Delsarte–Yudin bounds for 15 particles on the sphere S⁹ with the Yukawa repulsion exp(−r)/r

N = 15 classical particles lie on the unit sphere in ℝ¹⁰, and r is the chord between two. The energy E sums exp(−r)/r over all 105 pairs, and E₀ is its minimum.

Bounds are rounded outwards (lower ones down, upper ones up). Gaps come from the printed bounds.

Write exp(−r)/r as f(t), with t = x·y = 1 − r²/2. The zonal polynomials of S⁹ are P₁ = t, P₂ = (10t² − 1)/9, P₃ = (4t³ − t)/3, P₄ = (56t⁴ − 24t² + 1)/33, … By the addition theorem, each structure factor S_k = 1 + (2/15) Σ_pairs P_k(t) is a sum of squares. For h = Σ c_k P_k,
E = 112.5 c₀ − 7.5 h(1) + Σ_pairs (f − h) + 7.5 Σ_(k≥1) c_k S_k,
so E₀ ≥ 112.5 c₀ − 7.5 h(1) if h ≤ f and c₁, c₂, … ≥ 0.

Where should h touch f? The uniform moments are ⟨t^j⟩ = 0, 1/10, 0, … If S₁ to S_m vanished, a particle's 14 partners would have Σ t^j = 15⟨t^j⟩ − 1 = −1, 1/2, −1, … up to j = m. Rule m, the Gauss or Radau quadrature for these sums, puts w partners at each root t of a polynomial. As f's derivatives are nonnegative, its Hermite interpolant there is an h ≤ f. Each has c_k ≥ 0, and proves E₀ ≥ 7.5 Σ w f. The last column is the rule's own 1 + Σ w P_(m+1)(t), which no real configuration can make negative. All entries are calculated from the unrounded t and w.
m | polynomial | t (w) | f(t) | lower bound | S_(m+1)
1 | 14t + 1 | −1/14 (14) | 0.1580 | 16.593 | −0.48
2 | (t + 1)(26t + 1) | −1 (0.48), −1/26 (13.52) | 0.06767, 0.1642 | 16.894 | 0.69
At m = 3, 8t² + 18t + 1 has a root outside (−1, 1). Rule 2 has S₄ = 1.9, S₅ = 0.44, S₆ = 1.3, S₇ = 0.56, S₈ = 1.5, and nothing negative up to k = 14, so by duality those degrees add nothing.

For an explicit h of degree 2, round the nodes to −1, 0, 0 (doubled where h is tangent). Calculated unrounded and shown to 5 decimals, f's divided differences are
order 0: 0.06767, 0.17191, 0.17191
order 1: 0.10424, 0.20751
order 2: 0.10327
h = 0.06767 + 0.10424(t + 1) + 0.10327(t + 1)t
= 0.17191 + 0.20751t + 0.10327t²
= 0.18224 + 0.20751 P₁ + 0.09294 P₂.
Here f − h = (t + 1)t² f⁽³⁾(ξ)/6 ≥ 0, h(1) = 0.48269 and E₀ ≥ 16.88.

The best of 1000 numerical descents has, numerically, the same distances around every particle. Its pairs lie at t = −1/2 (×15), 0 (×90), where f = 0.1021, 0.1719. Its verified energy gives 16.894 ≤ E₀ ≤ 17.005. Random positions average 20.823, so the correlation energy (the amount that the upper bound saves) is 3.818. Relative to the correlation energy, the gap is 11% at degree 1 and 2.9% at 2.

Of the remaining gap of 0.111, Σ (f − h) supplies over 99.9% (all shares are uncertified, and from unrounded values). Here the trial's pairs are assigned to the relaxed optimum's nearest shell in t:
r | partners, relaxed | partners, trial | share of gap
1.441 | 13.5 | 14 | over 99.9%
2.000 | 0.48 | 0 | 0%
The S_k supply under 0.1%. Forbidding P_k at degree 2 adds the last column to the relative gap. A 0 means zero within the solvers' tolerance.
k | c_k | loss
1 | 0.200 | 256%
2 | 0.0867 | 7.9%
In every row, the relaxed S_k, trial S_k and share of gap are 0.

No slack term can exceed the gap, so a ground state has every r ≥ 0.92 (by interval bounds on the last f − h; the trial's least is 1.414) and S₁ ≤ 0.111/(7.5c₁) ≤ 0.074, or |Σx| ≤ 1.1.